Temple's inequality by Wick ordering in two dimensions

(a) A particle in two dimensions has H = −∇² + V with V = 2x⁴ + y⁴/4 + xy/10 + 4y² (ħ²/2m = 1). E₀ is its lowest energy. Enclose E₀ from the mean and variance of H in a Gaussian.
(b) As in (a), with V = 2x⁴ + y⁴/4 + 4x² + xy/10 + 4y².

Bounds are rounded outwards (lower ones down, upper ones up), and energy variances are rounded up. Gaps and percentages come from the rounded numbers as printed.

(a) The ground state is unchanged by every reversal of coordinates that keeps V; let E₁ be the next such level. With V₀ = 4x² + 4y²,
  V − V₀ = 2(x² − y²/8 − 1)² + (7/32)(y² − 8/7)² + (1/2)(xy + 1/10)² − 3207/1400
V₀'s first such excited state is the one that grows as x² times its Gaussian, at 2 + 2 + 4 + 4 = 12, so E₁ ≥ 12 − 3207/1400 > 97/10 = ρ. If E₁ ≥ ρ, then (H − E₀)(H − ρ) ≥ 0, so a state of mean energy η < ρ and variance σ² gives Temple's bounds η − σ²/(ρ − η) ≤ E₀ ≤ η.

If a Gaussian φ² gives x the variance α, the Wick powers :x²: = x² − α, :x³: = x³ − 3αx and :x⁴: = x⁴ − 6αx² + 3α² are orthogonal, with ⟨(:xⁿ:)²⟩ = n!αⁿ. Mixed powers are their products. In them, the constant term of Hφ/φ is η and the rest gives σ².

Take φ = e^(−x² − y²), with variances (1/4, 1/4). Then
  Hφ/φ = 2x⁴ + y⁴/4 − 4x² + xy/10 + 4
    = 2:x⁴: + (1/4):y⁴: − :x²: + (1/10):xy: + (3/8):y²: + 219/64
  σ² = 2²(3/32) + (1/4)²(3/32) + (1/8) + (1/10)²(1/16) + (3/8)²(1/8) ≤ 0.525
with 71% of that from :x⁴:. So η = 219/64 and E₀ ≥ 219/64 − 0.525/(97/10 − 219/64) = 61317/18368 > 3.338.

So 3.338 ≤ E₀ ≤ 3.422, a gap of 2.5% of the zero-point energy. Numerically (uncertified) E₀ ≈ 3.3805. On the same scale the lower bound misses it by 1.3%, and the upper by 1.2%.

(b) With V₀ = 4x² + 4y²,
  V − V₀ = 2(x² − y²/4)² + y⁴/8 + (xy + 1/20)² − 1/400
V₀'s first such excited state is the one that grows as x² times its Gaussian, at 2 + 2 + 4 + 4 = 12, so E₁ ≥ 12 − 1/400 > 119/10 = ρ.

Take φ = e^(−3x²/2 − y²), with variances (1/6, 1/4). Then
  Hφ/φ = 2x⁴ + y⁴/4 − 5x² + xy/10 + 5
    = 2:x⁴: + (1/4):y⁴: − 3:x²: + (1/10):xy: + (3/8):y²: + 841/192
  σ² = 2²(1/54) + (1/4)²(3/32) + 3²(1/18) + (1/10)²(1/24) + (3/8)²(1/8) ≤ 0.598
with 84% of that from :x²:. So η = 841/192 and E₀ ≥ 841/192 − 0.598/(119/10 − 841/192) > 4.3006.

Take φ = e^(−5x²/4 − 21y²/20), with variances (1/5, 5/21). Then
  Hφ/φ = 2x⁴ + y⁴/4 − 9x²/4 + xy/10 − 41y²/100 + 23/5
    = 2:x⁴: + (1/4):y⁴: + (3/20):x²: + (1/10):xy: − (37/700):y²: + 21241/4900
  σ² = 2²(24/625) + (1/4)²(5000/64827) + (3/20)²(2/25) + (1/10)²(1/21) + (37/700)²(50/441) ≤ 0.162
with 95% of that from :x⁴:. So η = 21241/4900 and E₀ ≥ 21241/4900 − 0.162/(119/10 − 21241/4900) > 4.3134.

So 4.3134 ≤ E₀ ≤ 4.3349, a gap of 0.50% of the zero-point energy. Numerically (uncertified) E₀ ≈ 4.32833. On the same scale the lower bounds 4.3006 and 4.3134 miss it by 0.64% and 0.34%, and the upper bounds 4.3803 and 4.3349 by 1.2% and 0.15%.